An expectation value from energy bounds for a well between two plateaus

(a) A particle on the line has H = −d²/dx² + V with V = −(1/4) tanh³x + 12 tanh²x + 2 tanh x (ħ²/2m = 1). E₀ is its lowest energy. Enclose ⟨tanh x⟩₀, the average in the eigenstate of energy E₀.
(b) As in (a), with V = −(1/2) tanh³x + 12 tanh²x + 2 tanh x.
(c) As in (a), with V = −9 tanh³x + 12 tanh²x + 2 tanh x.

Bounds are rounded outwards (lower ones down, upper ones up). Gaps and percentages come from the rounded numbers as printed.

(a) Put t = tanh x ∈ (−1, 1), so that t′ = 1 − t² and V = −t³/4 + 12t² + 2t, which tends to 41/4 on the left and 55/4 on the right.

If H + λO ≥ e, then E₀ + λ⟨O⟩₀ ≥ e. With an upper bound on E₀, each sign of λ bounds ⟨O⟩₀ from one side. Here O = t. Take ψ = φ = e^(−x/3) sech³x, so that ψ′/φ = −3t − 1/3. Averaging over the normalized φ², (n + 6)⟨tⁿ⁺¹⟩ = n⟨tⁿ⁻¹⟩ − (2/3)⟨tⁿ⟩, so ⟨t⟩ = −1/9, ⟨t²⟩ = 29/189 and ⟨t³⟩ = −23/567. Then
  kinetic = ⟨9t² + 2t + 1/9⟩ = 29/21 − 2/9 + 1/9 = 80/63
  potential = ⟨−t³/4 + 12t² + 2t⟩ = 23/2268 + 116/63 − 2/9 = 3695/2268
and E₀ ≤ 80/63 + 3695/2268 = 6575/2268 < 2.8991. That decimal is used below.

For real W(x), integrating ‖ψ′ + Wψ‖² by parts gives H = A†A + U, with A = d/dx + W and U = V + W′ − W². As A†A ≥ 0, H ≥ inf U, and a number lies under U if the difference can be written with no negative term.

With λ = 1/2, V becomes −t³/4 + 12t² + 5t/2. For W = 119t/40 + 2/5,
  W′ = 119/40 − 119t²/40 and W² = 14161t²/1600 + 119t/50 + 4/25
  U = −t³/4 + 279t²/1600 + 3t/25 + 563/200
  U − 7163/2560 = −t³/4 + 279t²/1600 + 3t/25 + 217/12800 = (t + 1/4)²(217/800 − t/4) + 9t²/320 ≥ 0
so H + (1/2)O ≥ 7163/2560 > 2.798. Hence ⟨O⟩₀ ≥ (7163/2560 − 2.8991)/(1/2) > −0.203.

With λ = −1/2, V becomes −t³/4 + 12t² + 3t/2. For W = 297t/100 + 49/200,
  W′ = 297/100 − 297t²/100 and W² = 88209t²/10000 + 14553t/10000 + 2401/40000
  U = −t³/4 + 2091t²/10000 + 447t/10000 + 116399/40000
  U − 2907/1000 = (t + 1/10)²(1901/7520 − t/4) + (5929/940000)(t − 41/154)² ≥ 0
so H − (1/2)O ≥ 2907/1000 = 2.907. Hence ⟨O⟩₀ ≤ (2907/1000 − 2.8991)/(−1/2) = −79/5000 < −0.015.

So −0.203 ≤ ⟨tanh x⟩₀ ≤ −0.015, a gap of 50% of the observable's standard deviation (0.375). Numerically (uncertified) ⟨tanh x⟩₀ ≈ −0.1059. On the same scale the lower bound misses it by 26%, and the upper by 24%.

(b) Put t = tanh x ∈ (−1, 1), so that t′ = 1 − t² and V = −t³/2 + 12t² + 2t, which tends to 21/2 on the left and 27/2 on the right.

Take ψ = φ = e^(−5x/16) (sech x)^(49/16), so that ψ′/φ = −49t/16 − 5/16. Averaging over the normalized φ², (n + 49/8)⟨tⁿ⁺¹⟩ = n⟨tⁿ⁻¹⟩ − (5/8)⟨tⁿ⟩, so ⟨t⟩ = −5/49, ⟨t²⟩ = 139/931 and ⟨t³⟩ = −443/12103. Then
  kinetic = ⟨2401t²/256 + 245t/128 + 25/256⟩ = 6811/4864 − 25/128 + 25/256 = 99/76
  potential = ⟨−t³/2 + 12t² + 2t⟩ = 443/24206 + 1668/931 − 10/49 = 5553/3458
and E₀ ≤ 99/76 + 5553/3458 = 20115/6916 < 2.9085. That decimal is used below.

With λ = 1/2, V becomes −t³/2 + 12t² + 5t/2. For W = 59t/20 + 2/5,
  W′ = 59/20 − 59t²/20 and W² = 3481t²/400 + 59t/25 + 4/25
  U = −t³/2 + 139t²/400 + 7t/50 + 279/100
  U − 111/40 = −t³/2 + 139t²/400 + 7t/50 + 3/200 = (1 − t)[(1/2)(t + 61/400)² + 279/320000] + 1/400 ≥ 0
so H + (1/2)O ≥ 111/40 = 2.775. Hence ⟨O⟩₀ ≥ (111/40 − 2.9085)/(1/2) = −267/1000 = −0.267.

With λ = −1/2, V becomes −t³/2 + 12t² + 3t/2. For W = 59t/20 + 9/40,
  W′ = 59/20 − 59t²/20 and W² = 3481t²/400 + 531t/400 + 81/1600
  U = −t³/2 + 139t²/400 + 69t/400 + 4639/1600
  U − 23/8 = −t³/2 + 139t²/400 + 69t/400 + 39/1600 = (t + 1/5)²(653/1244 − t/2) + (2809/124400)(t − 41/106)² ≥ 0
so H − (1/2)O ≥ 23/8 = 2.875. Hence ⟨O⟩₀ ≤ (23/8 − 2.9085)/(−1/2) = 67/1000 = 0.067.

So −0.267 ≤ ⟨tanh x⟩₀ ≤ 0.067, a gap of 89% of the observable's standard deviation (0.375). Numerically (uncertified) ⟨tanh x⟩₀ ≈ −0.1007. On the same scale the lower bound misses it by 44%, and the upper by 45%.

(c) Put t = tanh x ∈ (−1, 1), so that t′ = 1 − t² and V = −9t³ + 12t² + 2t, which tends to 19 on the left and 5 on the right.

Take ψ = (1 − 3t/4)φ with φ = e^x·(sech x)^(9/4), so that ψ′/φ = 39t²/16 − 3t + 1/4. Averaging over the normalized φ², (n + 9/2)⟨tⁿ⁺¹⟩ = n⟨tⁿ⁻¹⟩ + 2⟨tⁿ⟩, so ⟨t⟩ = 4/9, ⟨t²⟩ = 34/99, ⟨t³⟩ = 8/33, ⟨t⁴⟩ = 20/99 and ⟨t⁵⟩ = 16/99. Then
  norm = ⟨9t²/16 − 3t/2 + 1⟩ = 17/88 − 2/3 + 1 = 139/264
  kinetic = ⟨1521t⁴/256 − 117t³/8 + 327t²/32 − 3t/2 + 1/16⟩ = 845/704 − 39/11 + 1853/528 − 2/3 + 1/16 = 1183/2112
  potential = ⟨−81t⁵/16 + 81t⁴/4 − 207t³/8 + 9t² + 2t⟩ = −9/11 + 45/11 − 69/11 + 34/11 + 8/9 = 97/99
and E₀ ≤ (1183/2112 + 97/99)/(139/264) = 9757/3336 < 2.925. That decimal is used below.

With λ = 1, V becomes −9t³ + 12t² + 3t. For W = −19t²/16 + 45t/16 + 7/64,
  W′ = 19t³/8 − 45t²/16 − 19t/8 + 45/16 and W² = 361t⁴/256 − 855t³/128 + 3917t²/512 + 315t/512 + 49/4096
  U = −361t⁴/256 + 7t³/128 + 787t²/512 + 5t/512 + 11471/4096
  U − 14/5 = (125/2816)(t + 11/100)² + t²(t + 1)(375/256 − 361t/256) + 157t²/5632 ≥ 0
so H + O ≥ 14/5 = 2.8. Hence ⟨O⟩₀ ≥ (14/5 − 2.925) = −1/8 = −0.125.

With λ = −1, V becomes −9t³ + 12t² + t. For W = −19t²/15 + 8t/3 − 7/30,
  W′ = 38t³/15 − 8t²/3 − 38t/15 + 8/3 and W² = 361t⁴/225 − 304t³/45 + 1733t²/225 − 56t/45 + 49/900
  U = −361t⁴/225 + 13t³/45 + 367t²/225 − 13t/45 + 2351/900
  U − 31/12 = (t − 1/12)²[(t + 1)(439/270 − 361t/225) + 43/2160] + (3017/172800 − 179t/12150) ≥ 0
so H − O ≥ 31/12 > 2.583. Hence ⟨O⟩₀ ≤ (31/12 − 2.925)/(−1) = 41/120 < 0.342.

So −0.125 ≤ ⟨tanh x⟩₀ ≤ 0.342, a gap of 117% of the observable's standard deviation (0.400). Numerically (uncertified) ⟨tanh x⟩₀ ≈ 0.0930. On the same scale the lower bound misses it by 55%, and the upper by 62%.